²⁶Al in the d5/2–s1/2–d3/2 shell model with a surface delta force, spin 2

²⁶Al is modelled as five protons and five neutrons outside an inert ¹⁶O core, in the finite basis of the orbits 0d5/2, 1s1/2 and 0d3/2 at ε = 0, 0.9 and 5.1 MeV. They interact only through the surface delta force −4πA δ(Ω₁₂), with all radial integrals set to 1 and A = 0.7 MeV. Bound E, the lowest of the 10,286 levels with spin I = 2.

Bounds are rounded outwards (lower ones down, upper ones up). Gaps come from the printed numbers, and each set of other percentages is rounded to sum to 100%, counting any unlisted rest.

Diagonal elements of the interaction V, in MeV:
d5/2–d5/2, J = 0…5: −2.10, −1.14, −0.48, −0.64, −0.20, −1.00
d5/2–s1/2, J = 2, 3: −0.56, −1.40 (T = 0) and −0.84, 0 (T = 1)
d5/2–d3/2, J = 1…4: −2.52, −1.00, −0.52, −1.00 (T = 0) and 0, −0.24, 0, −0.80 (T = 1)
s1/2–s1/2, J = 0, 1: −0.70, −0.70
s1/2–d3/2, J = 1, 2: −1.40, −0.84 (T = 0) and 0, −0.56 (T = 1)
d3/2–d3/2, J = 0…3: −1.40, −0.84, −0.28, −0.84
Between J = 0 pairs in d5/2, s1/2, d3/2, V ≈ [−2.10, −1.21, −1.71; −1.21, −0.70, −0.99; −1.71, −0.99, −1.40].

Average over all determinants of protons (d5/2)⁵, neutrons (d5/2)⁵. Pair counts times means of the unrounded V, isospin 0 then 1, are (175/12)·(−0.900) + (365/12)·(−0.420) for d5/2–d5/2. With Σε = 0, this centroid, taken without regard to spin, is −25.90.

H is the sum over 45 pairs of V + (ε₁ + ε₂)/9, whose lowest eigenvalues, with their (J, T), are at least −3.847 (0, 1), −3.812 (1, 0), −2.262 (3, 0) and −2.075 (2, 1). So E ≥ 45·(−3.847) ≥ −173.12. By Yang's bound one pair state holds at most 10·16/(2·24) = 10/3 pairs, so filling the multiplets gives E ≥ 10·(−3.847) + 10·(−3.812) + (70/3)·(−2.262) + (5/3)·(−2.075) ≥ −132.83.

Minimizing ⟨H⟩ over two-body density matrices that obey necessary conditions gives a lower bound. Coupled to good angular momentum, the matrix has 63 entries, with ⟨I²⟩ = 6 (which fixes the spin only on average). D, Q and G require ⟨O†O⟩ ≥ 0 for O = aa, a†a† and a†a, and T1 and T2 require ⟨O†O + OO†⟩ ≥ 0 for a†a†a† and a†a†a, in blocks labelled by the rank and isospin of O. Where a row's optimum clearly violates a block not yet imposed, one is named.
conditions | blocks, largest size | E ≥ | gap | violated eigenvalue | time
D | 10, 5 | −127.44 | 1250% | G(0, 1): −4.4 | 20 ms
DQ | 20, 5 | −127.23 | 1247% | G(0, 1): −4.0 | 30 ms
DG | 22, 8 | −41.33 | 105% | Q(3, 0): −0.068 | 40 ms
DQG | 32, 8 | −41.23 | 104% | T2(1/2, 1/2): −0.18 | 50 ms
+T1 | 45, 22 | −40.43 | 93% | T2(3/2, 1/2): −0.11 | 0.1 s
+T2 | 60, 66 | −37.90 | 60% | – | 0.8 s
From above, diagonalization (60,170 states, 8 s) gives −33.42. So −37.90 ≤ E ≤ −33.42 MeV, with the lower bound from the +T2 row, whose own certificate isn't printed. Gaps to that upper bound are shares of 7.52 MeV, the trial state's gain below the centroid.

In the trial state, the DQG certificate's squares make up its gap of 7.81 MeV (G 94%, D 4%, Q 2%). Of its 12 G blocks, these matter most. Listed, from unrounded values, are the lowest eigenvalue at the DQ optimum, the MeV lost if the block is dropped, its squares' value in the trial state, and the main transitions in its leading square.
block | eigenvalue | loss | value | transitions
(0, 1) | −4.00 | 7.2 | 0.99 | 50% d5/2→d5/2, 39% d3/2→d3/2, 11% s1/2→s1/2
(1, 0) | −1.15 | 6.8 | 0.36 | 51% d3/2→d5/2, 29% d3/2→d3/2, 10% s1/2→s1/2
(1, 1) | −1.35 | 4.8 | 1.22 | 53% d3/2→d5/2, 22% d5/2→d5/2, 10% s1/2→s1/2
(2, 1) | −2.66 | 4.6 | 1.25 | 32% d3/2→s1/2, 26% s1/2→d5/2, 22% d3/2→d5/2
(3, 0) | −1.67 | 3.8 | 0.95 | 32% d3/2→d5/2, 26% d5/2→s1/2, 16% d3/2→d3/2
(3, 1) | −0.55 | 2.3 | 1.66 | 25% d5/2→d5/2, 25% s1/2→d5/2, 24% d5/2→s1/2
(2, 0) | −2.66 | 1.5 | 0.72 | 48% d3/2→d5/2, 25% d3/2→s1/2, 11% s1/2→d3/2
(4, 0) | −0.14 | 0.14 | 0.16 | 82% d3/2→d5/2, 18% d5/2→d3/2

The orbits' occupations (uncertified), and the number of pairs in the fullest J = 0 isotriplet:
optimum | d5/2 | s1/2 | d3/2 | pairs
DQ | 6.00 | 2.00 | 2.00 | <0.001
DQG | 6.51 | 2.28 | 1.21 | 3.15
+T1 | 6.81 | 2.09 | 1.10 | 3.44
+T2 | 7.27 | 1.93 | 0.80 | 2.66
diagonalization | 7.26 | 2.13 | 0.61 | 2.16

With ⟨H⟩ ≤ −33.42 added, the last rung proves that the lowest state has, on average, 4.90 to 9.55 nucleons in d5/2, 0.12 to 3.76 in s1/2 and 0.00 to 2.65 in d3/2. So d5/2 holds at least 0.45 fewer than the 10 of simple filling.